Quantum bond vibrations in a C₁₁H₇⁻ skeleton with one four-membered ring, one five-membered ring and one six-membered ring

In a Su–Schrieffer–Heeger model without Coulomb terms, 12 π electrons in all, each of spin ½, move on 11 carbon atoms, bonded along 1–2–3–4–5–6–7–8–9–5, 1–11–10–4, 3–6. The one-electron matrix h has −t on each of the 13 bonds, and each t is the coordinate of its own untruncated oscillator, with the potential (t − 1)²/κ and the quantum ω. In units of an unstrained bond's hopping, κ = 1 and ω = 0.1. Enclose the ground energy E, counted from the free oscillators' zero-point energy.

Bounds are rounded outwards (lower ones down, upper ones up), and both terms of a bond's energy are rounded so as to lower it. The tables' gaps come from the printed numbers.

At t = 1, det(x + h) = (x² + x − 1)(x³ + 2x² − 2x − 2)(x⁶ − 3x⁵ − 3x⁴ + 12x³ − 10x + 2). The occupied Hückel levels are −2.547, −1.774, −1.193, −1.170, −0.618, −0.210, which before rounding give −15.025. A Lewis structure that doubles 1–11, 3–6, 4–10, 5–9, 7–8, at t = 2, gives E ≤ −5·3 = −15.

At any geometry the electrons' energy is at least −tr|X| + μ, with X = h − μ, and tr|X| ≤ tr(A + XA⁻¹X)/2 for every matrix A > 0. That is quadratic in the t's, so H lies above a set of softened harmonic oscillators. For μ = 0 and a diagonal A, each atom adds −A/2. A bond gains −ct², with c the mean of 1/A on its two atoms, and its ground energy is −c/(1 − κc) + (ω/2)(√(1 − κc) − 1).
A = 2.5, as in McClelland's bound, gives E ≥ −11·1.25 − 13(0.6667 + 0.0113) = −22.564. Better, take A = 2.4 on the seven atoms with two bonds and 2.8 on the four atoms with three bonds:
five bonds of type 2–2: c = 5/12, 1 − κc = 7/12, energy −0.7143 − 0.0119
four bonds of type 2–3: c = 65/168, 1 − κc = 103/168, energy −0.6311 − 0.0109
four bonds of type 3–3: c = 5/14, 1 − κc = 9/14, energy −0.5556 − 0.01
So E ≥ −(7·2.4 + 4·2.8)/2 − 5·0.7262 − 4·0.642 − 4·0.5656 = −22.4614.

From above, relaxing the bonds to t = 1 + κp, with p the bond order, moves the levels to −3.88, −2.98, −1.87, −1.83, −1.03, −0.56, at an elastic cost of 4.653. From the unrounded levels, that determinant gives E ≤ −19.638, and mixing in states with one phonon and one electron–hole pair gives E ≤ −19.690 (30 ms). The unrounded levels' HOMO–LUMO gap goes from 0.899 to 1.869. The tables give upper minus lower bound relative to the upper bound's gain over Hückel, here 4.665. The choice A = |X|, with μ at the Fermi level, makes the inequality exact at one geometry. At the relaxed one its diagonal is 2.20, 2.19, 2.35, 2.35, 2.33, 2.33, 2.18, 2.17, 2.18, 2.19, 2.20. The first two rows are worked above, and each later bound is a separate certificate with a full matrix A.
A | E ≥ | gap
a number | −22.564 | 62%
by number of bonds | −22.4614 | 59%
|X| with every t ≈ 1.58 | −25.029 | 114%
|X| at the relaxed geometry | −19.865 | 3.8%
optimized (40 ms) | −19.862 | 3.7%

At the relaxed geometry the comparison potential touches the true one and is convex, so for classical nuclei that geometry is the global minimum (to 10⁻⁶ in energy). The optimized A leaves frequencies of 0.49, 0.56, 0.57, 0.60, 0.61, 0.65, 0.65, 0.68, 0.72, 0.74, 0.75, 0.76, 0.81 times ω. Against the determinant it loses 0.224, 1.3% of that in the potential's minimum and 98.7% in zero-point energy, while the phonon admixture gains 0.052. Uncertified:
bonds | Hückel p | relaxed t | mean t in the lower bound
1–2, 10–11 | 0.62 | 1.61 | 1.61
1–11 | 0.69 | 1.71 | 1.69
2–3, 4–10 | 0.68 | 1.71 | 1.69
3–4 | 0.55 | 1.57 | 1.55
3–6, 4–5 | 0.29 | 1.21 | 1.23
5–6 | 0.54 | 1.58 | 1.56
5–9, 6–7 | 0.64 | 1.65 | 1.64
7–8, 8–9 | 0.64 | 1.64 | 1.63

one change | range of relaxed t | E ≥, relaxed A | E ≥, optimized A | E ≤ | gap
ω = 0.03 | as above | −19.706 | −19.706 | −19.654 | 1.1%
ω = 0.3 | as above | −20.317 | −20.292 | −19.783 | 11%
ω = 0.5 | as above | −20.770 | −20.703 | −19.864 | 17%
ω = 1 | as above | −21.901 | −21.668 | −20.030 | 33%
κ = 0.1 | 1.03 to 1.07 | −15.514 | −15.514 | −15.490 | 5.2%
κ = 0.2 | 1.05 to 1.14 | −16.000 | −16.000 | −15.955 | 4.8%
κ = 0.3 | 1.08 to 1.21 | −16.486 | −16.485 | −16.421 | 4.6%
κ = 1.2 | 1.25 to 1.86 | −20.828 | −20.824 | −20.628 | 3.5%
κ = 1.5 | 1.29 to 2.09 | −22.273 | −22.268 | −22.036 | 3.3%